A quantum dot of 17 unit cubes in two layers

Layer 1:
A B C D ·
E F G H I

Layer 2:
J K L · ·
M N O P Q

Layers are stacked along z, with x to the right and y up the page. Bound the lowest eigenvalue λ of the continuum −∇² in the union of A to Q, with ψ = 0 on its surface. Which shared faces matter most to the lower bound?

Bounds are rounded outwards (lower ones down, upper ones up). Gaps and losses come from the printed bounds.

Enlarging the dot lowers λ, so the enclosing 5×2×2 box gives λ ≥ π²(1/25 + 1/4 + 1/4) ≥ 5.329. The ball of the same volume 17, with a radius just under 1.5951, lies lower too (Faber–Krahn), so λ ≥ π²/1.5951² ≥ 3.879. Along a wall-to-wall chord of length ℓ, the kinetic energy is at least π²/ℓ² per unit probability. Summed over the axis-parallel chords through a point, 1/ℓ² is 1/25 + 1/4 + 1/4 = 27/50 in E, F, G, H, M, N and O; 1/16 + 1/4 + 1/4 = 9/16 in A, B and C; 1/9 + 1/4 + 1/4 = 11/18 in J, K and L; 1/25 + 1/4 + 1 = 129/100 in I, P and Q; 1/16 + 1/4 + 1 = 21/16 in D. So λ ≥ 27π²/50 ≥ 5.329.

A plane section, which costs at least its own lowest level (certified separately), can replace two of the chords. Each cube then pays for its section and for the chord normal to it.

normal | sections and their lower bounds | a cheapest cube | λ ≥
x | AEJM, BFKN, CGLO 4.93; DHP 9.58; IQ 12.33 | E: 4.93 + π²/25 | 5.32
y | EFGHIMNOPQ 2.86; ABCDJKL 3.49 | E: 2.86 + π²/4 | 5.32
z | ABCDEFGHI 3.05; JKLMNOPQ 3.49 | A: 3.05 + π²/4 | 5.51

The inscribed 3×2×2 box ABCEFGJKLMNO gives λ ≤ 11π²/18 ≤ 6.032. A better trial state mixes the normalized ground states of three boxes, each extended by zero: u₁ on ABCEFGJKLMNO (3×2×2, level 6.032), u₂ on EFGHIMNOPQ (5×1×2, level 12.74) and u₃ on ABCDEFGH (4×2×1, level 12.96). Where they overlap, (∫uᵢuⱼ, ∫∇uᵢ·∇uⱼ) is (0.439, 2.35) for u₁u₂; (0.534, 2.97) for u₁u₃; (0.334, 1.79) for u₂u₃. These are rounded to the safe side, and ψ = 25u₁ + u₂ + u₃ has ∫ψ² ≥ 676.318 and ∫|∇ψ|² ≤ 4065.28, so λ ≤ 6.011.

Hersch's method gives each shared face its own number p, and adds p∫ψ² over that face to the energy on one side and −p∫ψ² on the other, which changes nothing in total. Each cube then separates into intervals with these Robin coefficients at their ends (∞ at walls), and λ is at least the lowest cube's level. The table gives each interval's two coefficients and its ground state, with rounded constants and coordinates measured within the cube, and adds up the exact levels, each rounded down.

cube | x ends: ground state | y | z | level ≥
A | (∞, −0.68): sin(0.949x) | (0, ∞): cos(πy/2) | (∞, 0): sin(πz/2) | 0.900 + 2.467 + 2.467 = 5.834
B | (0.68, 0.34): cos(0.958x − 0.62) | (0, ∞): cos(πy/2) | (∞, −0.01): sin(1.56z) | 0.918 + 2.467 + 2.447 = 5.832
C | (−0.34, 2.13): sin(0.810(1−x) + 0.36) | (−0.1, ∞): sin(1.50(1−y)) | (∞, 0.23): sin(1.70z) | 0.656 + 2.263 + 2.906 = 5.825
D | (−2.13, ∞): sinh(2.06(1−x)) | (−0.93, ∞): sin(0.455(1−y)) | (∞, ∞): sin(πz) | −4.253 + 0.207 + 9.869 = 5.823
E | (∞, −0.68): sin(0.949x) | (∞, 0): sin(πy/2) | (∞, 0): sin(πz/2) | 0.900 + 2.467 + 2.467 = 5.834
F | (0.68, 0.31): cos(0.943x − 0.62) | (∞, 0): sin(πy/2) | (∞, 0): sin(πz/2) | 0.888 + 2.467 + 2.467 = 5.822
G | (−0.31, 1.49): sin(0.714(1−x) + 0.45) | (∞, 0.1): sin(1.63y) | (∞, 0.1): sin(1.63z) | 0.510 + 2.663 + 2.663 = 5.836
H | (−1.49, 2.86): sinh(1.43(1−x) + 0.55) | (∞, 0.93): sin(2.01y) | (∞, 0.84): sin(1.97z) | −2.060 + 4.020 + 3.893 = 5.853
I | (−2.86, ∞): sinh(2.84(1−x)) | (∞, ∞): sin(πy) | (∞, 0.94): sin(2.01z) | −8.069 + 9.869 + 4.034 = 5.834
J | (∞, −0.68): sin(0.949x) | (0, ∞): cos(πy/2) | (0, ∞): cos(πz/2) | 0.900 + 2.467 + 2.467 = 5.834
K | (0.68, 0.28): cos(0.927x − 0.63) | (0.01, ∞): sin(1.58(1−y)) | (0.01, ∞): sin(1.58(1−z)) | 0.858 + 2.487 + 2.487 = 5.832
L | (−0.28, ∞): sin(1.37(1−x)) | (−0.23, ∞): sin(1.41(1−y)) | (−0.23, ∞): sin(1.41(1−z)) | 1.874 + 1.985 + 1.985 = 5.844
M | (∞, −0.68): sin(0.949x) | (∞, 0): sin(πy/2) | (0, ∞): cos(πz/2) | 0.900 + 2.467 + 2.467 = 5.834
N | (0.68, 0.34): cos(0.958x − 0.62) | (∞, −0.01): sin(1.56y) | (0, ∞): cos(πz/2) | 0.918 + 2.447 + 2.467 = 5.832
O | (−0.34, 2.12): sin(0.808(1−x) + 0.36) | (∞, 0.23): sin(1.70y) | (−0.1, ∞): sin(1.50(1−z)) | 0.653 + 2.906 + 2.263 = 5.822
P | (−2.12, 2.12): exp(−2.12x) | (∞, ∞): sin(πy) | (−0.84, ∞): sin(0.682(1−z)) | −4.495 + 9.869 + 0.464 = 5.838
Q | (−2.12, ∞): sinh(2.05(1−x)) | (∞, ∞): sin(πy) | (−0.94, ∞): sin(0.422(1−z)) | −4.207 + 9.869 + 0.177 = 5.839

Hence λ ≥ 5.822, set by F and O, which beats the planes' 5.51. Subdividing tightens this. Each row below uses the optimal p on its grid for the lower bound, and Rayleigh–Ritz with piecewise triquadratic functions for the upper one. Graded parts grow as 1:3:5 from both ends.

parts per side | numbers p | functions | lower | upper | gap/upper | time
1 | 28 | 61 | 5.832 | 5.955 | 2.1% | 20 ms
2 equal | 316 | 755 | 5.855 | 5.907 | 0.88% | 70 ms
4 equal | 2896 | 7303 | 5.875 | 5.899 | 0.41% | 0.7 s
4 graded | 2896 | 7303 | 5.881 | 5.898 | 0.29% | 0.6 s
6 graded | 10188 | 26171 | 5.8883 | 5.8963 | 0.14% | 8.3 s

The undivided cubes give 5.832 with optimal p. Here one face at a time is held at p = 0, a plain Neumann cut, and the others are re-optimized.

face | size of its best p | λ ≥ | loss
O–P | 2.12 | 5.754 | 0.078
C–D | 2.13 | 5.754 | 0.078
G–H | 1.49 | 5.771 | 0.061
M–N or A–B or E–F | 0.68 | 5.789 | 0.043
J–K | 0.68 | 5.790 | 0.042
N–O or B–C | 0.34 | 5.816 | 0.016
F–G | 0.32 | 5.818 | 0.014
K–L | 0.27 | 5.821 | 0.011
D–H | 0.93 | 5.823 | 0.009
H–P | 0.84 | 5.824 | 0.008
L–O or C–L | 0.24 | 5.824 | 0.008
H–I | 2.86 | 5.826 | 0.006
C–G or G–O | 0.10 | 5.830 | 0.002
P–Q | 2.12 | 5.831 | 0.001

No other face costs more than the last row. The largest p, 2.86 at H–I, isn't the most needed: its two cubes hold 0.5% of the best trial state, and those of O–P hold 6.8%.